Lowest energy at 5 flux quanta per cell in a hexagonal lattice with plane group p6mm

A spinless charge in the infinite plane has H = (−i∇ − A)² + V, with

V = 0.05 C₁ + 0.05 C₂
C₁ = cos x + cos y + cos(x − y)
C₂ = cos(2x − y) + cos(x − 2y) + cos(x + y)

The coordinates are the phases bᵢ·r of the cell's reciprocal basis, so ∇² = ∂x² + ∂x∂y + ∂y², with energies in units of ħ²b₁²/2m. Reciprocal vectors G = (h, j) have integer entries, and |G|² = h² + hj + j². Lengths are in units of 1/b₁. The field B = curl A is uniform, and B times the cell's area is 2π × 5. Bound the bottom E₀ of the spectrum.

Bounds are rounded outwards (lower ones down, upper ones up) unless marked ≈, and the factors exp(−X/2) and √(1 − exp(−X)) below are rounded up. Percentages come from the printed numbers.

The cell's area is 4π²/√0.75, so B ≈ 0.6891611, and without V the Landau levels are (2n + 1)B. Term by term V ≥ −(0.05×3 + 0.05×3) = −0.3, and subdividing the cell proves V ≥ v = −0.101. Hence E₀ ≥ B + v ≥ 0.5881. By the diamagnetic inequality, E₀ is also at least its value with no field, which plane waves put above −0.0046. To mix the two, let K = (−i∇ − A)² ≥ B and write H = 0.9K + (0.1K + V). The bracket is at least the bottom of −0.1∇² + V, which plane waves put above −0.0247. So E₀ ≥ 0.9B − 0.0247 ≥ 0.5955, better than either.

Let P project on the lowest Landau level. It turns a wave exp(iG·r) into exp(−X/2) times a unitary, with X = |G|²/2B. These are the waves of V and V²:

wave | G² | sum of coefficients' sizes ≤ | X | exp(−X/2) ≤
C₁ | 1 | 3 | 0.7255 | 0.696
C₂ | 3 | 3 | 2.177 | 0.337
C₃ = cos 2x + cos 2y + cos(2x − 2y) | 4 | 3 | 2.90 | 0.235
C₄ = cos(3x − 2y) + cos(3x − y) + cos(2x − 3y) + cos(2x + y) + cos(x − 3y) + cos(x + 2y) | 7 | 6 | 5.08 | 0.079
C₅ = cos 3x + cos 3y + cos(3x − 3y) | 9 | 3 | 6.53 | 0.039
C₆ = cos(4x − 2y) + cos(2x − 4y) + cos(2x + 2y) | 12 | 3 | 8.71 | 0.013

So ‖PVP‖ ≤ 0.15×0.696 + 0.15×0.337 = 0.15495. Each wave leaks out of the level with amplitude √(1 − exp(−X)), so the squared coupling to higher levels is at most (0.15×0.719 + 0.15×0.942)² ≤ 0.0621. It's also at most ‖PV²P‖, and
V² = 0.0075 + 0.0075 C₁ + 0.005 C₂ + 0.00625 C₃ + 0.0025 C₄ + 0.0025 C₅ + 0.00125 C₆
makes that at most 0.0075 + 0.0225×0.696 + 0.015×0.337 + 0.01875×0.235 + 0.015×0.079 + 0.0075×0.039 + 0.00375×0.013 ≤ 0.0342. The two blocks of H are at least B − 0.15495 ≥ 0.53421 and 3B + v ≥ 1.96648. The 2×2 matrix with that diagonal and squared coupling 0.0342 gives E₀ ≥ 0.5107, which is no improvement. From above, the level's Gaussian state damps each wave by exp(−X). Centred at (0, 1)π, where C₁ ≈ −1.000 and C₂ ≈ −1.000, it gives E₀ ≤ 0.6593.

The unitaries for (1, 0) and (0, 1) commute up to exp(±2πi × 1/5), so they reduce to 5×5 clock and shift matrices, times phases exp(iθ₁) and exp(iθ₂). Now let P keep N levels. At each θ, Ritz's method gives an upper bound. Any E < (2N + 1)B + v is a lower one if no eigenvalue falls below it on subtracting [PV²P − (PVP)²]/[(2N + 1)B + v − E] (Schur). The best state's energy is stationary in θ, so a grid of half-spacing δ misses it by at most ½Σ|V(G)|(|h| + |j|)²δ² ≈ 0.700δ², an allowance that the lower bounds include.

N | (2N + 1)B + v | E₀ ≥ | E₀ ≤ | width/(B − E₀) | allowance for θ | time
1 | 1.97 | 0.6405 | 0.6419 | 2.9% | 1.1×10⁻⁵ | 0.3 s
2 | 3.34 | 0.64120 | 0.64182 | 1.3% | 1.1×10⁻⁵ | 0.3 s
4 | 6.10 | 0.64142 | 0.64156 | 0.29% | 1.1×10⁻⁵ | 0.5 s
8 | 11.61 | 0.641453 | 0.641465 | 0.025% | 1.1×10⁻⁵ | 0.9 s

So 0.641453 ≤ E₀ ≤ 0.641465, and the lattice lowers the energy by between 0.047696 and 0.047709. The lowest level's upper bound alone finds 99% of the proved 0.047696. At other fields:

flux quanta | B | E₀ | B − E₀
0 | 0 | [−0.0046, −0.0045] | [0.0045, 0.0046]
3 | 0.413497 | [0.3819, 0.3823] | [0.0311, 0.0316]
5 | 0.6891611 | [0.641453, 0.641465] | [0.047696, 0.047709]
10 | 1.37832 | [1.3182, 1.3185] | [0.0598, 0.0602]